Bottom of the lowest band, from local energies, in a tetragonal lattice with space group P42₁2

A particle in the infinite continuum has H = −∇² + V, where

V = −0.1 C₁ + 0.05 C₂ − 0.05 C₃
C₁ = cos z
C₂ = cos x sin z − cos y sin z
C₃ = sin 2x sin y + sin x sin 2y

The coordinates are the phases bᵢ·r of the cell's reciprocal basis, so ∇² = ∂x² + ∂y² + 0.25∂z², with energies in units of ħ²b₁²/2m. Reciprocal vectors G = (h, j, l) have integer entries, and |G|² = h² + j² + 0.25l². Bound the least energy E₀, which is measured from V's mean.

Bounds are rounded outwards (lower ones down, upper ones up). Percentages come from the printed numbers.

Term by term V ≥ −(0.1×1 + 0.05×2 + 0.05×2) = −0.3, and subdividing the cell proves V ≥ v = −0.177. To improve on E₀ ≥ −0.177, write H = (∇ + ∇S)†·(∇ + ∇S) + ε, with S real and periodic. Here ε = V + ∇²S − |∇S|² is the local energy of exp(−S). The first term is nonnegative and annihilates exp(−S), so min ε ≤ E₀ ≤ max ε (Barta).

Build S from C₁, C₂ and C₃. Each symmetrized wave C below has −∇²C = tC, so its coefficient in ∇Cᵢ·∇Cⱼ is that in CᵢCⱼ times (tᵢ + tⱼ − t)/2.

wave | t | size at most
C₁ | 0.25 | 1
C₂ | 1.25 | 2
C₃ | 5 | 2
C₄ = cos 2z | 1 | 1
C₅ = cos x cos y | 2 | 1
C₆ = cos x sin 2z − cos y sin 2z | 2 | 2
C₇ = cos x cos y cos 2z | 3 | 1
C₈ = cos 2x + cos 2y | 4 | 2
C₉ = cos 2x cos 2z + cos 2y cos 2z | 5 | 2
C₁₀ = sin 2x sin y cos z + sin x sin 2y cos z | 5.25 | 2
C₁₁ = cos 3x cos y + cos x cos 3y | 10 | 2
C₁₂ = sin 3x sin y sin z − sin x sin 3y sin z | 10.25 | 2
C₁₃ = cos 4x + cos 4y | 16 | 2
C₁₄ = cos 3x cos 3y | 18 | 1
C₁₅ = cos 4x cos 2y + cos 2x cos 4y | 20 | 2

C₁² = 1/2 + (1/2) C₄, so |∇C₁|² = 1/8 − (1/8) C₄
C₁C₂ = (1/2) C₆, so ∇C₁·∇C₂ = −(1/8) C₆
C₁C₃ = C₁₀, so ∇C₁·∇C₃ = 0
C₂² = 1/2 − (1/2) C₄ − C₅ + C₇ + (1/4) C₈ − (1/4) C₉, so |∇C₂|² = 5/8 − (3/8) C₄ − (1/4) C₅ − (1/4) C₇ − (3/16) C₈ + (5/16) C₉
C₂C₃ = (1/2) C₁₂, so ∇C₂·∇C₃ = −C₁₂
C₃² = 1/2 + (1/2) C₅ − (1/4) C₈ − (1/2) C₁₁ − (1/4) C₁₃ + (1/2) C₁₄ + (1/4) C₁₅, so |∇C₃|² = 5/2 + 2 C₅ − (3/4) C₈ + (3/4) C₁₃ − 2 C₁₄ − (5/4) C₁₅

For S = s₁C₁ + s₂C₂ + s₃C₃, ε has mean −0.125 s₁² − 0.625 s₂² − 2.5 s₃², and its terms include C₁ times −0.1 − 0.25 s₁, C₂ times 0.05 − 1.25 s₂ and C₃ times −0.05 − 5 s₃.

The coefficients −0.4, 0.04 and −0.01 would make ∇²S cancel V. Taking just that, S = −0.4 C₁ + 0.04 C₂ − 0.01 C₃ gives
ε = −0.02125 + 0.0206 C₄ + 0.0002 C₅ − 0.004 C₆ + 0.0004 C₇ + 0.000375 C₈ − 0.0005 C₉ − 0.0008 C₁₂ − 0.000075 C₁₃ + 0.0002 C₁₄ + 0.000125 C₁₅.
The waves add up to at most 0.03315 in size, so E₀ ≥ −0.0544.

Tuned for the true minimum, S = −0.31 C₁ + 0.038 C₂ − 0.01 C₃ gives
ε = −0.013165 − 0.0225 C₁ + 0.0025 C₂ + 0.012554 C₄ + 0.000161 C₅ − 0.002945 C₆ + 0.000361 C₇ + 0.00034575 C₈ − 0.00045125 C₉ − 0.00076 C₁₂ − 0.000075 C₁₃ + 0.0002 C₁₄ + 0.000125 C₁₅.
Subdivision proves −0.0325 ≤ ε ≤ 0.024 everywhere.

Since min ε is concave in S, it can be maximized numerically, and then proved by subdivision. The listed waves join S in order of their terms' sizes in the last ε above. The shortfall is measured from the upper end of −0.0199579 ≤ E₀ ≤ −0.0199578, which Ritz's method and a Schur complement give in 426 fully symmetric functions (the ground state is positive, so it has that symmetry).

waves in S | rounded coefficients of C₁, C₂, C₃ | E₀ ≥ | relative shortfall | time
C₁, C₂ and C₃ | −0.30, 0.038, −0.010 | −0.0324 | 62% | 0.1 s
+ C₄, C₆ | −0.37, 0.040, −0.010 | −0.0238 | 19% | 0.2 s
+ C₈, C₉, C₁₂ | −0.37, 0.040, −0.010 | −0.0227 | 14% | 0.3 s
+ C₅, C₇, C₁₀, C₁₁, C₁₃, C₁₄, C₁₅ | −0.37, 0.040, −0.010 | −0.0223 | 12% | 0.6 s
+ 15 more from the previous row's ε | −0.38, 0.040, −0.010 | −0.020047 | 0.45% | 0.97 s

Add one wave to C₁, C₂ and C₃ and optimize again, for six of the twelve others. C₄ with a rounded coefficient of 0.011 gives E₀ ≥ −0.0262 (removing 50% of the shortfall), C₈ with 0.00014 gives −0.0319 (4.0%) and C₉ with −0.00021 gives −0.0320 (3.2%). C₆, C₇ and C₁₂ each remove little or nothing.

Second-order perturbation theory gives −0.1²×(1/2)/0.25 − 0.05²×(1/2)/1.25 − 0.05²×(1/2)/5 ≈ −0.02125, which is provably too low, by about 6.5% of |E₀|.